Enclosing the natural occupation numbers of o-quinone methide

o-Quinone methide, C₇H₆O, is the planar ring C(O)–C(CH₂)–CH–CH–CH–CH, numbered 1 to 6 in that order, with O7 on C1 and C8 on C2. The ring atoms lie on a circle in the yz plane, with z pointing from its centre to C1 and numbers increasing from +z towards +y, and outside bonds are radial (120° angles within substituents). It has C1–C2 = 1.51, C2–C3 = 1.46, C3–C4 = 1.36, C4–C5 = 1.45, C5–C6 = 1.36, C6–C1 = 1.47, C1–O7 = 1.23, C2–C8 = 1.35 and C–H = 1.09 Å. Ĥ is the Coulomb Hamiltonian of 8 π electrons (48 more are frozen) in 8 orbitals: π₁² π₂² π₃² π₄² of Hartree–Fock (RHF) in cc-pVDZ, and the 4 virtual π combinations closest to the STO-3G space. Its rounded integrals define a finite-basis problem, not the continuum one. Energies are in mEh, with totals counted from E(RHF) = −343.417 Eh. The Fock levels are π₁ −551, π₂ −462 (28% on O7), π₃ −402, π₄ −309, π₅ 112 (28% on C8), π₆ 273 (29% on C1), π₇ 286 (27% on C5) and π₈ 456 (19% each on C1 and C2). Percentages are uncertified weights of orbitals on atoms and, below, of vectors in excitations i → a of the RHF determinant (only the largest are listed).

ψ is the lowest of 1764 ¹A′ states (in Cs), and n₁ ≥ … ≥ n₈ are the eigenvalues of its spin-summed one-electron density matrix. Given sharp floors L under its energy and β under the next level, bound them from the energies E and occupations of trial states φ: Ritz vectors in the Hartree–Fock determinant's Krylov spaces. Bounds are rounded outwards. Widths are taken from the printed bounds; other table entries, intermediate steps and diagnostics use unrounded values.

As an exception, sums of occupations come from their rounded bounds. The margin (±) from Weyl's inequality is rounded up.

The second ¹A′ level (43% π₄ → π₅), rounded down, is β = 148. A verified Cholesky factorization of Ĥ − β plus a rank-one term proves that only ψ lies below it (this step needs the whole matrix, and is not timed below). A converged Temple bound gives L ≈ −101.753. By Eckart, the angle between φ and ψ has sin²θ ≤ (E − L)/(β − L). Half of any orbital's occupation is a probability, sin²α, and no measurement separates two states by more than their angle, so α moves by at most θ. By min–max this holds for each n_k.

Krylov 4 lies 1.8013 above L, so θ ≤ arcsin √(1.8013/249.753) ≈ 0.08503. Its n₅ = 0.1045 has α = 0.2306, so ψ's lies between 2 sin²(0.2306 − θ) and 2 sin²(0.2306 + θ), in [0.042, 0.193]. Its n₄ = 1.9094 has α = 1.3563, so ψ's lies between 2 sin²(1.3563 − θ) and 2 sin²(1.3563 + θ), in [1.825, 1.967]. Weyl's inequality with the trace distance gives only n₅ = 0.1045 ± 0.170, which does not even prove it positive. The last column divides by the uncertified true n₅ = 0.121.
φ | dimension | ms to find φ | E − L | θ ≤ | true θ (uncertified) | n₄ of φ | of ψ | n₅ of φ | of ψ | width/n₅
RHF | 1 | <0.1 | 102 | 0.693 | 0.39 | 2 | [1.185, 2] | 0 | [0, 0.815] | 6.7
Krylov 2 | 2 | 4 | 17.1 | 0.265 | 0.17 | 1.9512 | [1.665, 2] | 0.0547 | [0, 0.349] | 2.9
Krylov 4 | 4 | 7 | 1.80 | 0.0851 | 0.068 | 1.9094 | [1.825, 1.967] | 0.1045 | [0.042, 0.193] | 1.2
Krylov 6 | 6 | 11 | 0.317 | 0.0357 | 0.029 | 1.8955 | [1.861, 1.925] | 0.1184 | [0.087, 0.155] | 0.56
Krylov 8 | 8 | 14 | 0.0494 | 0.0141 | 0.010 | 1.8927 | [1.879, 1.906] | 0.1205 | [0.107, 0.135] | 0.23
Krylov 12 | 12 | 20 | 0.000790 | 0.00178 | 0.0013 | 1.8921 | [1.8905, 1.8938] | 0.1209 | [0.1192, 0.1227] | 0.029

With Krylov 12's θ ≤ 0.00178:
occupation | φ's natural orbital | in φ | α | in ψ
n₁ | 89% π₁ | 1.9557 | 1.4215 | [1.9546, 1.9568]
n₂ | 87% π₂ | 1.9373 | 1.3928 | [1.9360, 1.9386]
n₃ | 99% π₃ | 1.9299 | 1.3824 | [1.9285, 1.9312]
n₄ | 97% π₄ | 1.8921 | 1.3364 | [1.8905, 1.8938]
n₅ | 99% π₅ | 0.1209 | 0.2485 | [0.1192, 0.1227]
n₆ | 77% π₆ | 0.0643 | 0.1803 | [0.0630, 0.0657]
n₇ | 77% π₇ | 0.0629 | 0.1784 | [0.0617, 0.0642]
n₈ | 99% π₈ | 0.0367 | 0.1358 | [0.0357, 0.0377]

The weak occupations, from n₅ on, add up to [0.279, 0.291], while 8 less the others gives [0.279, 0.291]. Between 0.02 and 1.98, a common rule for choosing active orbitals, lie n₁ to n₈, and provably no others. Lowering L by 0.1 would widen n₅ to [0.102, 0.141], by 1 to [0.067, 0.189] and by 10 to [0.005, 0.373].